A correlation in the Ising ferromagnet in a field on the Lieb lattice

The infinite Lieb lattice has sites A, B and C in each cell (x,y). The bonds are A–B, A–B(−1,0), A–C, A–C(0,−1) and their translates, where a bare letter means cell 0. Each site has a spin + or −, and δᵢⱼ is 1 for equal spins and 0 otherwise, while uᵢ is 1 for + and 0 for −. The Boltzmann weight has a factor 2^δᵢⱼ for each bond and (5/3)^uᵢ for each site. Up to a shift of the energy's zero, that is H = −ΣJσᵢσⱼ − hΣσᵢ with βJ = 0.347 and βh = 0.255. Bound ⟨δᵢⱼ⟩ on sites A and B(−1,0), averaged over the lattice's symmetries, in any periodic Gibbs state.

Bounds are rounded outwards (lower ones down, upper ones up), and the gaps between them come from the printed numbers.

Averaging over lattice symmetries keeps a state Gibbs. In a Gibbs state any finite set of free sites has Boltzmann probabilities given its boundary (the Dobrushin–Lanford–Ruelle equations), but the boundary's distribution is unknown. So any quantity's average lies between its least and greatest conditional mean, and terms that average to zero by symmetry may be added to it first. The tables give these conditional means, with one boundary state for each distinct row of means, and in each ⟨X⟩ is the wanted average.

Let site 0 = B be free, with the boundary 1 = A, 2 = A(1,0). Take X = (δ₀₁ + δ₀₂)/2.
boundary | odds +:− | X
++ | 20:3 | 20/23
+− | 5:3 | 1/2
−− | 5:12 | 12/17
X is least at +−, so ⟨X⟩ ≥ 1/2. X is greatest at ++, so ⟨X⟩ ≤ 20/23.

Let sites 0 = B(−1,0) and 1 = A be free, with the boundary 2 = A(−1,0), 3 = B, 4 = C, 5 = C(0,−1). Take X = δ₀₁, Y = (δ₀₂ + δ₁₃ + δ₁₄ + δ₁₅)/4 and V = δ₀₂. By symmetry ⟨X⟩ = ⟨Y⟩ and ⟨X⟩ = ⟨V⟩.
boundary | odds ++:+−:−+:−− | X | Y | V | X − (4/9)(X − Y) | X + (2/5)(X − Y) + (9/14)(X − V)
++++ | 400:15:60:9 | 409/484 | 0.9272 | 415/484 | 0.882 | 0.804
+++− | 100:15:15:9 | 109/139 | 369/556 | 115/139 | 0.731 | 7829/9730
++−− | 100:60:15:36 | 136/211 | 467/844 | 160/211 | 0.604 | 0.608
+−−− | 100:240:15:144 | 244/499 | 373/499 | 340/499 | 904/1497 | 0.262
−+++ | 400:15:240:36 | 436/691 | 549/691 | 276/691 | 0.704 | 0.714
−++− | 100:15:60:36 | 136/211 | 467/844 | 96/211 | 0.604 | 0.803
−+−− | 25:15:15:36 | 61/91 | 193/364 | 51/91 | 0.608 | 0.797
−−−− | 25:60:15:144 | 169/244 | 771/976 | 159/244 | 0.736 | 0.680
X − (4/9)(X − Y) is least at +−−−, so ⟨X⟩ ≥ 904/1497. X + (2/5)(X − Y) + (9/14)(X − V) is greatest at +++−, so ⟨X⟩ ≤ 7829/9730.

Let sites 0 = C(0,−1), 1 = B(−1,0) and 2 = A be free, with the boundary 3 = A(0,−1), 4 = A(−1,0), 5 = B, 6 = C. Take X = (δ₀₂ + δ₁₂)/2, Y = (δ₀₅ + δ₁₆)/2, V = δ₅₆ and W = (δ₀₃ + δ₁₄ + δ₂₅ + δ₂₆)/4. By symmetry ⟨Y⟩ = ⟨V⟩ and ⟨X⟩ = ⟨W⟩.
boundary | X | Y | V | W | X − (7/17)(Y − V) + (11/4)(X − W) | X − (3/13)(Y − V) + (13/9)(X − W)
++++ | 0.8361 | 0.8530 | 1 | 0.8927 | 0.741 | 0.788
+++− | 0.7583 | 1/2 | 0 | 0.6573 | 0.830 | 0.7888
++−− | 0.604 | 0.262 | 1 | 0.638 | 0.814 | 0.725
+−++ | 0.7266 | 0.7186 | 1 | 171/224 | 0.741 | 0.738
+−+− | 227/332 | 211/332 | 0 | 377/664 | 0.7409 | 0.705
+−−+ | 227/332 | 121/332 | 0 | 377/664 | 0.853 | 0.767
+−−− | 0.6150 | 0.4367 | 1 | 0.6447 | 0.765 | 0.702
−−++ | 0.6367 | 0.5771 | 1 | 0.6391 | 0.804 | 0.731
−−+− | 0.6577 | 1/2 | 0 | 0.5043 | 0.874 | 0.764
−−−− | 0.6841 | 0.6167 | 1 | 0.6735 | 0.871 | 0.788
X − (7/17)(Y − V) + (11/4)(X − W) is least at +−+−, so ⟨X⟩ ≥ 0.7409. X − (3/13)(Y − V) + (13/9)(X − W) is greatest at +++−, so ⟨X⟩ ≤ 0.7888.

Using every such identity gives a linear program for the boundary states' probabilities. Each row below adds one set of free sites, which replaces any that it contains. Gaps are relative to |⟨δᵢⱼ⟩ − 1/2|, the distance from random states, which is 0.271 at the last row's midpoint.
region added | unknowns | ⟨δᵢⱼ⟩ ≥ | ⟨δᵢⱼ⟩ ≤ | gap | time
each single site | 9 | 0.753 | 0.838 | 31% | 0.01 s
B(−1,0), A | 12 | 0.767 | 0.796 | 11% | <0.01 s
B(−1,0), A, B | 9 | 0.768 | 0.790 | 8.1% | <0.01 s
C(0,−1), B(−1,0), A | 19 | 0.769 | 0.783 | 5.2% | 0.01 s
C(0,−1), B(−1,0), A, B | 12 | 0.769 | 0.783 | 5.2% | 0.01 s
C(0,−1), B(−1,0), A, B, C | 6 | 0.769 | 0.783 | 5.2% | <0.01 s
C(0,−1), B(−1,0), A, B, C, A(0,1) | 40 | 0.7703 | 0.7731 | 1.0% | 0.03 s
B(−1,0), A, B, C, B(−1,1), A(0,1), B(0,1) | 64 | 0.7705 | 0.7721 | 0.59% | 0.1 s
C(0,−1), B(−1,0), A, B, C, B(−1,1), A(0,1), B(0,1) | 40 | 0.77066 | 0.77159 | 0.34% | 0.1 s
C(0,−1), B(−1,0), A, B, C, B(−1,1), A(0,1), B(0,1), C(0,1) | 24 | 0.77067 | 0.77145 | 0.29% | 0.1 s

In row 9, the range is [0.6811, 0.7922] from one region and its own symmetries alone, [0.7703, 0.7725] with identities between single sites and [0.7706, 0.7717] with those between pairs. The largest shifts, in total variation, that each neighbour alone can cause in a site's distribution sum to as much as 4×45/136 ≈ 1.32, so Dobrushin's criterion does not apply. With the weight 2^(δᵢⱼ) changed to w^(δᵢⱼ), row 9 gives [0.6023, 0.6025] at w = 5/4, [0.6647, 0.6652] at w = 3/2, [0.8996, 0.9001] at w = 3 and [0.9704, 0.9707] at w = 5.